Li₂He⁷⁺ as a scalene triangle: a lower bound from the local energy of a combination of Slater functions

An electron moves around these fixed nuclei, with positions (x, y, z) in bohr:
  1: charge 2 at (−0.33, 0.1, 0)
  2: charge 3 at (−0.1, −0.12, 0)
  3: charge 3 at (0.19, 0.08, 0)
E is the ground-state energy. In atomic units, without the constant repulsion between the nuclei, H = −∇²/2 + V, where V is the sum over the nuclei of −(charge)/(distance from the nucleus). Write Δ for ∇².
A variational calculation with many Gaussians gives E ≈ −17.977 (computed). The task is to prove a lower bound without a basis set.

Terms that are alike share a coefficient, and are written as sums:
  Σ is over all the nuclei
  Σ_A is over nucleus 1
  Σ_B is over nucleus 2
  Σ_C is over nucleus 3
  Σ_K is over the pair (1, 2), 0.32 apart
  Σ_L is over the pair (2, 3), 0.35 apart
  Σ_M is over the pair (1, 3), 0.52 apart
  Σ_T is over the triple (1, 2, 3)
Inside a sum, a, b and d are the electron's distances from the first, second and third nucleus. So |∇a| = 1 and Δa = 2/a, and c = ∇a·∇b is the cosine of the angle between the directions to the two nuclei. Also r² = x² + y² + z².

For a positive function P, which may have cusps but no kink across a surface, the local energy of φ = P is
  W = Hφ/φ = V − ΔP/(2P).
For any state ψ, integration by parts gives ⟨ψ|H − W|ψ⟩ = ∫|∇ψ − ψ∇φ/φ|²/2 ≥ 0, so E ≥ inf W (Barta's inequality). If P is a linear combination of fixed functions, W ≥ a given bound is one linear constraint on the coefficients for each point, so the best bound comes from linear programs, and needs no integrals. Only a few constraints are active. Adding a multiple of f to P changes W at the rate ((V − W)f − Δf/2)/P. The sum of these rates, weighted by the active constraints' Lagrange multipliers, is the rate at which the best bound starts to change, so it gives the coefficient's sign. The exception is an f that outgrows P far away, as a negative coefficient would then make P negative. Limits are for ε → 0⁺. Where W diverges, the constraint is that its leading coefficient is not negative, and the rates are those of that coefficient. The rates use the printed coefficients. Multipliers and optimized values are only computed. The multipliers add up to 1, apart from those where W diverges, and negligible ones are left out. “Proved” means that P > 0 and W ≥ the bound were verified for all configurations by interval arithmetic on boxes, with 1/r as a coordinate far away, and with each pole bounded through its coefficient. Proved bounds are rounded down, and the gaps and their percentages come from the bounds and E as printed.

Far away, W tends to −k²/2 if P falls off as exp(−kr), so the bound can only approach E if k ≤ √(−2E) ≈ 6.00. Start with equal orbitals on all the nuclei, P = Σ(exp(−5.7a)). At a nucleus, W has a pole with coefficient 5.7/P minus the charge. For one nucleus of each kind:
  nucleus 1: P ≈ 1.214, coefficient 2.695
  nucleus 2: P ≈ 1.297, coefficient 1.395
  nucleus 3: P ≈ 1.186, coefficient 1.806
No pole is negative, and E ≥ −26.2 is proved, which leaves a gap of 8.2 to the computed E. W is lowest at (−0.02, 0.05, 0), 0.19 from nucleus 2, which is constraint (1).

Each new term comes from a scan of simple ones, with exponents and constants sized from the variational calculation. Every candidate in turn is added, with all the coefficients roughly optimized, and is set aside if that fails or makes them very large. One of the rest is picked by how close its bound comes to the computed E, with a penalty for a long formula. The other candidates shown are sampled afterwards, favouring those that gain, but leaving out any that beat it or nearly tie. Pairs of the candidates shown are tried too, though some may be skipped. A pair is kept only if it looks clearly better than those tried that include the term picked and have no tiny coefficient. The search also tries dropping a term that it added earlier. These tries are reported only when they are adopted.

Round 1. About 130 candidates are tried for a term βf, including these:
  f = Σ_T(exp(−1.9a − 1.9b − 1.9d)).
  f = Σ_L(ab exp(−7.5a − 7.5b)), Δf = Σ_L((2a/b + 2b/a − 15a(2 + c) − 15b(2 + c) + 2c + 112.5ab(1 + c)) exp(−7.5a − 7.5b)).
  f = Σ_M(exp(−1.14a − 4.56b)), Δf = Σ_M((−2.28/a − 9.12/b + 1.2996(17 + 8c)) exp(−1.14a − 4.56b)).
  f = Σ_B(a exp(−10a)), Δf = Σ_B((2/a − 40 + 100a) exp(−10a)).
With all the coefficients optimized again:
  f | rate at (1) | best β | bound
  Σ_T(exp(−1.9a − 1.9b − 1.9d)) | 4.4 | 5.8 | −20.3
  Σ_L(ab exp(−7.5a − 7.5b)) | 0.090 | 67 | −22.6
  Σ_M(exp(−1.14a − 4.56b)) | 2.9 | 0.99 | −25.2
  Σ_B(a exp(−10a)) | 0.63 | 1.8 | −25.3
Keep Σ_T(exp(−1.9a − 1.9b − 1.9d)), so that P = Σ(exp(−5.7a)) + β Σ_T(exp(−1.9a − 1.9b − 1.9d)).
With β = 5.8, E ≥ −20.3 is proved, which leaves a gap of 2.3.
At the optimum, the active constraints are:
  (1) (0.16, −0.17, 0), 0.25 from nucleus 3: multiplier 0.95
  (2) (−0.08, −0.15, 0), 0.036 from nucleus 2: multiplier 0.05

Round 2. About 130 candidates are tried for a term γf, including these:
  f = Σ_M((a − b)² exp(−2.85a − 2.85b)), Δf = Σ_M((4(a − b)/a − 5.7(a − b)²/a − 4(a − b)/b − 5.7(a − b)²/b + 4(1 − c) + 16.245(1 + c)(a − b)²) exp(−2.85a − 2.85b)).
  f = Σ_A(exp(−10a)), Δf = Σ_A((100 − 20/a) exp(−10a)).
  f = Σ_L(exp(−2.85a − 5.7b)), Δf = Σ_L((−5.7/a − 11.4/b + 8.1225(5 + 4c)) exp(−2.85a − 5.7b)).
  f = Σ_K(exp(−5.7a − 2.85b)), Δf = Σ_K((−11.4/a − 5.7/b + 8.1225(5 + 4c)) exp(−5.7a − 2.85b)).
  f = Σ_A(exp(−15a)), Δf = Σ_A((225 − 30/a) exp(−15a)).
  f = Σ_M(exp(−2.85a − 5.7b)), Δf = Σ_M((−5.7/a − 11.4/b + 8.1225(5 + 4c)) exp(−2.85a − 5.7b)).
  f = y exp(−10√(0.1 + r²)), Δf = (100r²y/(0.1 + r²) + 10r²y/((0.1 + r²)√(0.1 + r²)) − 50y/√(0.1 + r²)) exp(−10√(0.1 + r²)).
With all the coefficients optimized again:
  f | rates at (1), (2) | weighted sum | best γ | bound
  Σ_M((a − b)² exp(−2.85a − 2.85b)) | −0.0023, −0.12 | −0.0082 | no gain (meaning under about 1% of what is left to gain)
  Σ_A(exp(−10a)) | −0.11, −1.2 | −0.16 | −0.39 | −20.21
  Σ_L(exp(−2.85a − 5.7b)) | 0.48, −0.20 | 0.45 | 0.41 | −20.19
  Σ_K(exp(−5.7a − 2.85b)) | −0.33, −0.88 | −0.36 | −0.76 | −20.06
  Σ_A(exp(−15a)) | −0.017, −0.29 | −0.031 | no gain
  Σ_M(exp(−2.85a − 5.7b)) | −0.20, −1.4 | −0.26 | −0.82 | −20.12
  y exp(−10√(0.1 + r²)) | −0.093, 0.036 | −0.087 | −11 | −19.60
Keep y exp(−10√(0.1 + r²)), so that P = Σ(exp(−5.7a)) + β Σ_T(exp(−1.9a − 1.9b − 1.9d)) + γy exp(−10√(0.1 + r²)).
With γ = −10 and β = 5, E ≥ −19.63 is proved, which leaves a gap of 1.7.

Round 3. So far k = 5.7. Try other values in P = Σ(exp(−ka)) + β Σ_T(exp(−ka/3 − kb/3 − kd/3)) + γy exp(−10√(0.1 + r²)), with k/3 rounded up to two digits, optimizing the coefficients for each:
  k = 4.3: −27.45
  k = 4.7: −24.57
  k = 5.2: −21.00
  k = 5.6: −19.58
  k = 5.7: −19.60
  k = 5.9: −20.09
Keep k = 5.6, so that P = Σ(exp(−5.6a)) + β Σ_T(exp(−1.9a − 1.9b − 1.9d)) + γy exp(−10√(0.1 + r²)).
With γ = −10 and β = 4.9, E ≥ −19.61 is proved, which leaves a gap of 1.6.
At the optimum, the active constraints are:
  (1) (0.12, 0.1, 0.2), 0.21 from nucleus 3: multiplier 0.51
  (2) (0.2, −0.1, 0), 0.18 from nucleus 3: multiplier 0.46
  (3) (−0.07, −0.15, 0), 0.042 from nucleus 2: multiplier 0.03

Round 4. About 130 candidates are tried for a term δf, including these:
  f = Σ_M(exp(−5.6b)/(1 + a)), Δf = Σ_M((−11.2/(b(1 + a)) + 31.36/(1 + a) − 2/(a(1 + a)²) + 11.2c/(1 + a)² + 2/(1 + a)³) exp(−5.6b)).
  f = Σ_K(exp(−5.6a)/(0.3 + b)), Δf = Σ_K((−11.2/(a(0.3 + b)) + 31.36/(0.3 + b) − 2/(b(0.3 + b)²) + 11.2c/(0.3 + b)² + 2/(0.3 + b)³) exp(−5.6a)).
  f = Σ_K(exp(−5.6a)/(1 + b)), Δf = Σ_K((−11.2/(a(1 + b)) + 31.36/(1 + b) − 2/(b(1 + b)²) + 11.2c/(1 + b)² + 2/(1 + b)³) exp(−5.6a)).
  f = Σ_L(exp(−5.6a)/(0.3 + b)), Δf = Σ_L((−11.2/(a(0.3 + b)) + 31.36/(0.3 + b) − 2/(b(0.3 + b)²) + 11.2c/(0.3 + b)² + 2/(0.3 + b)³) exp(−5.6a)).
  f = y² exp(−10√(0.1 + r²)), Δf = (2 + 100r²y²/(0.1 + r²) + 10r²y²/((0.1 + r²)√(0.1 + r²)) − 70y²/√(0.1 + r²)) exp(−10√(0.1 + r²)).
  f = z² exp(−5.6√(0.3 + r²))/(0.3 + r²), Δf = (2/(0.3 + r²) − 39.2z²/((0.3 + r²)√(0.3 + r²)) − 14z²/(0.3 + r²)² + 31.36r²z²/(0.3 + r²)² + 28r²z²/((0.3 + r²)²√(0.3 + r²)) + 8r²z²/(0.3 + r²)³) exp(−5.6√(0.3 + r²)).
  f = Σ_L(exp(−2.8a − 5.6b)), Δf = Σ_L((−5.6/a − 11.2/b + 7.84(5 + 4c)) exp(−2.8a − 5.6b)).
With all the coefficients optimized again:
  f | rates at (1), (2), (3) | weighted sum | best δ | bound
  Σ_M(exp(−5.6b)/(1 + a)) | 0.84, 0.74, −2.9 | 0.68 | 0.16 | −19.53
  Σ_K(exp(−5.6a)/(0.3 + b)) | −1.3, −1.2, −3.7 | −1.3 | −0.18 | −19.38
  Σ_K(exp(−5.6a)/(1 + b)) | −0.53, −0.46, −2.7 | −0.56 | −1.0 | −19.11
  Σ_L(exp(−5.6a)/(0.3 + b)) | −1.3, −0.089, 29 | 0.17 | no gain
  y² exp(−10√(0.1 + r²)) | −0.0070, −0.0067, −0.0071 | −0.0069 | no gain
  z² exp(−5.6√(0.3 + r²))/(0.3 + r²) | 0.038, −0.081, −0.054 | −0.020 | no gain
  Σ_L(exp(−2.8a − 5.6b)) | 0.18, 1.3, −0.11 | 0.69 | 0.19 | −19.53
Keep Σ_K(exp(−5.6a)/(1 + b)), so that P = Σ(exp(−5.6a)) + β Σ_T(exp(−1.9a − 1.9b − 1.9d)) + γy exp(−10√(0.1 + r²)) + δ Σ_K(exp(−5.6a)/(1 + b)).
With δ = −1.04, γ = −11 and β = 5, E ≥ −19.13 is proved, which leaves a gap of 1.2.
At the optimum, the active constraints are:
  (1) (0.14, 0.1, 0.23), 0.24 from nucleus 3: multiplier 0.5
  (2) (0.27, −0.14, 0), 0.23 from nucleus 3: multiplier 0.43
  (3) (−0.36, −0.03, 0), 0.13 from nucleus 1: multiplier 0.07

Round 5. About 130 candidates are tried for a term ηf, including these:
  f = Σ_M(exp(−4.48a − 1.12b)), Δf = Σ_M((−8.96/a − 2.24/b + 1.2544(17 + 8c)) exp(−4.48a − 1.12b)).
  f = Σ_L(ab exp(−7.5a − 7.5b)).
  f = Σ_M(exp(−5.6a − 2.8b)), Δf = Σ_M((−11.2/a − 5.6/b + 7.84(5 + 4c)) exp(−5.6a − 2.8b)).
  f = y exp(−10√(0.3 + r²)), Δf = (100r²y/(0.3 + r²) + 10r²y/((0.3 + r²)√(0.3 + r²)) − 50y/√(0.3 + r²)) exp(−10√(0.3 + r²)).
  f = Σ_L(ab exp(−5a − 5b)), Δf = Σ_L((2a/b + 2b/a − 10a(2 + c) − 10b(2 + c) + 2c + 50ab(1 + c)) exp(−5a − 5b)).
  f = Σ_C(exp(−10a)), Δf = Σ_C((100 − 20/a) exp(−10a)).
With all the coefficients optimized again:
  f | rates at (1), (2), (3) | weighted sum | best η | bound
  Σ_M(exp(−4.48a − 1.12b)) | −0.28, −0.34, 2.8 | −0.090 | −0.89 | −19.06
  Σ_L(ab exp(−7.5a − 7.5b)) | 0.0069, 0.012, −0.0058 | 0.0082 | 6.8 | −19.08
  Σ_M(exp(−5.6a − 2.8b)) | −0.17, −0.22, 0.76 | −0.13 | −0.55 | −19.07
  y exp(−10√(0.3 + r²)) | 0.0051, −0.0064, −0.00032 | −0.00022 | no gain
  Σ_L(ab exp(−5a − 5b)) | 0.052, 0.065, −0.0066 | 0.053 | 7.1 | −18.83
  Σ_C(exp(−10a)) | −1.3, −1.3, −0.14 | −1.2 | −0.18 | −18.94
Keep Σ_L(ab exp(−5a − 5b)), so that P = Σ(exp(−5.6a)) + β Σ_T(exp(−1.9a − 1.9b − 1.9d)) + γy exp(−10√(0.1 + r²)) + δ Σ_K(exp(−5.6a)/(1 + b)) + η Σ_L(ab exp(−5a − 5b)).
With η = 7, δ = −0.9, γ = −10 and β = 4.4, E ≥ −18.86 is proved, which leaves a gap of 0.88.
At the optimum, the active constraints are:
  (1) (−0.35, −0.11, 0), 0.21 from nucleus 1: multiplier 0.36
  (2) (0.181, −0.077, 0), 0.16 from nucleus 3: multiplier 0.36
  (3) (0.08, 0.18, 0.18), 0.23 from nucleus 3: multiplier 0.23
  (4) (−0.05, −0.12, 0), 0.050 from nucleus 2: multiplier 0.05

Round 6. About 130 candidates are tried for a term ζf, including these:
  f = exp(−10√(0.3 + r²)), Δf = (100r²/(0.3 + r²) + 10r²/((0.3 + r²)√(0.3 + r²)) − 30/√(0.3 + r²)) exp(−10√(0.3 + r²)).
  f = Σ_M(exp(−5.6a)/(1 + b)), Δf = Σ_M((−11.2/(a(1 + b)) + 31.36/(1 + b) − 2/(b(1 + b)²) + 11.2c/(1 + b)² + 2/(1 + b)³) exp(−5.6a)).
  f = Σ_M(b² exp(−5.6a)), Δf = Σ_M((6 − 11.2b²/a + 31.36b² − 22.4bc) exp(−5.6a)). It outgrows P far away, so ζ ≥ 0.
  f = Σ_L(a² exp(−5.6b)), Δf = Σ_L((6 − 11.2a²/b + 31.36a² − 22.4ac) exp(−5.6b)). It outgrows P far away, so ζ ≥ 0.
With all the coefficients optimized again:
  f | rates at (1), (2), (3), (4) | weighted sum | best ζ | bound
  exp(−10√(0.3 + r²)) | −0.0040, 0.0099, 0.017, −0.056 | 0.0032 | 5.1 | −18.82
  Σ_M(exp(−5.6a)/(1 + b)) | 0.43, −0.50, −0.42, −2.6 | −0.25 | −0.86 | −18.72
  Σ_M(b² exp(−5.6a)) | 0.20, −0.11, −0.29, −0.59 | −0.064 | no gain
  Σ_L(a² exp(−5.6b)) | −0.050, −0.98, −0.17, −0.29 | −0.42 | no gain
Keep Σ_M(exp(−5.6a)/(1 + b)), so that P = Σ(exp(−5.6a)) + β Σ_T(exp(−1.9a − 1.9b − 1.9d)) + γy exp(−10√(0.1 + r²)) + δ Σ_K(exp(−5.6a)/(1 + b)) + η Σ_L(ab exp(−5a − 5b)) + ζ Σ_M(exp(−5.6a)/(1 + b)).
With ζ = −0.9, η = 9, δ = −0.3, γ = −9 and β = 4.4, E ≥ −18.74 is proved, which leaves a gap of 0.76.

Round 7. The term Σ_K(exp(−5.6a)/(1 + b)) now adds little, as the others alone can reach −18.75.
Drop it, so that P = Σ(exp(−5.6a)) + β Σ_T(exp(−1.9a − 1.9b − 1.9d)) + γy exp(−10√(0.1 + r²)) + η Σ_L(ab exp(−5a − 5b)) + ζ Σ_M(exp(−5.6a)/(1 + b)).
With ζ = −1.26, η = 9, γ = −9 and β = 4.58, E ≥ −18.77 is proved, which leaves a gap of 0.79.
At the optimum, the active constraints are:
  (1) (0.16, −0.06, 0), 0.14 from nucleus 3: multiplier 0.71
  (2) (0.01, 0.26, 0), 0.25 from nucleus 3: multiplier 0.23
  (3) (−0.05, −0.13, 0), 0.051 from nucleus 2: multiplier 0.03
  (4) (−0.3, 0.15, 0), 0.058 from nucleus 1: multiplier 0.03

Round 8. About 130 candidates are tried for a term δf, including these:
  f = Σ_L((a + b)² exp(−2.8a − 2.8b)), Δf = Σ_L((4(a + b)/a − 5.6(a + b)²/a + 4(a + b)/b − 5.6(a + b)²/b + 4(1 + c) − 22.4(1 + c)(a + b) + 15.68(1 + c)(a + b)²) exp(−2.8a − 2.8b)). It outgrows P far away, so δ ≥ 0.
  f = Σ_M(exp(−1.12a − 4.48b)), Δf = Σ_M((−2.24/a − 8.96/b + 1.2544(17 + 8c)) exp(−1.12a − 4.48b)).
  f = Σ_K((a + b)² exp(−2.8a − 2.8b)), Δf = Σ_K((4(a + b)/a − 5.6(a + b)²/a + 4(a + b)/b − 5.6(a + b)²/b + 4(1 + c) − 22.4(1 + c)(a + b) + 15.68(1 + c)(a + b)²) exp(−2.8a − 2.8b)). It outgrows P far away, so δ ≥ 0.
  f = x exp(−5.6√(0.3 + r²))/(0.3 + r²), Δf = (−28x/((0.3 + r²)√(0.3 + r²)) − 10x/(0.3 + r²)² + 31.36r²x/(0.3 + r²)² + 28r²x/((0.3 + r²)²√(0.3 + r²)) + 8r²x/(0.3 + r²)³) exp(−5.6√(0.3 + r²)).
  f = Σ_L((b − a) exp(−5.6b)), Δf = Σ_L((−2/a + 2/b − 11.2(b − a)/b + 11.2(c − 1) + 31.36(b − a)) exp(−5.6b)).
  f = Σ_K(ab exp(−2.8a − 2.8b)), Δf = Σ_K((2a/b + 2b/a − 5.6a(2 + c) − 5.6b(2 + c) + 2c + 15.68ab(1 + c)) exp(−2.8a − 2.8b)). It outgrows P far away, so δ ≥ 0.
  f = Σ_L(exp(−2.8a − 5.6b)).
With all the coefficients optimized again:
  f | rates at (1), (2), (3), (4) | weighted sum | best δ | bound
  Σ_L((a + b)² exp(−2.8a − 2.8b)) | −1.2, −0.056, −2.5, −1.4 | −0.98 | no gain
  Σ_M(exp(−1.12a − 4.48b)) | 0.96, 1.2, −3.6, −0.96 | 0.82 | 0.18 | −18.70
  Σ_K((a + b)² exp(−2.8a − 2.8b)) | −0.45, 0.045, −2.2, −2.9 | −0.46 | no gain
  x exp(−5.6√(0.3 + r²))/(0.3 + r²) | 0.23, 0.020, 0.055, 0.16 | 0.17 | 0.84 | −18.62
  Σ_L((b − a) exp(−5.6b)) | 1.2, 0.35, 0.89, −0.16 | 0.95 | 0.53 | −18.52
  Σ_K(ab exp(−2.8a − 2.8b)) | −0.11, 0.031, −0.90, −1.3 | −0.14 | no gain
  Σ_L(exp(−2.8a − 5.6b)) | 2.7, −0.32, 0.51, −0.86 | 1.8 | 0.035 | −18.72
Keep Σ_L((b − a) exp(−5.6b)), so that P = Σ(exp(−5.6a)) + β Σ_T(exp(−1.9a − 1.9b − 1.9d)) + γy exp(−10√(0.1 + r²)) + η Σ_L(ab exp(−5a − 5b)) + ζ Σ_M(exp(−5.6a)/(1 + b)) + δ Σ_L((b − a) exp(−5.6b)).
With δ = 0.53, ζ = −1.1, η = 8, γ = −2 and β = 3.1, E ≥ −18.53 is proved, which leaves a gap of 0.55.

In all, P = Σ(exp(−5.6a)) + 3.1 Σ_T(exp(−1.9a − 1.9b − 1.9d)) − 2y exp(−10√(0.1 + r²)) + 8 Σ_L(ab exp(−5a − 5b)) − 1.1 Σ_M(exp(−5.6a)/(1 + b)) + 0.53 Σ_L((b − a) exp(−5.6b))
gives E ≥ −18.53. The gap is 3.1% of the binding energy, −E.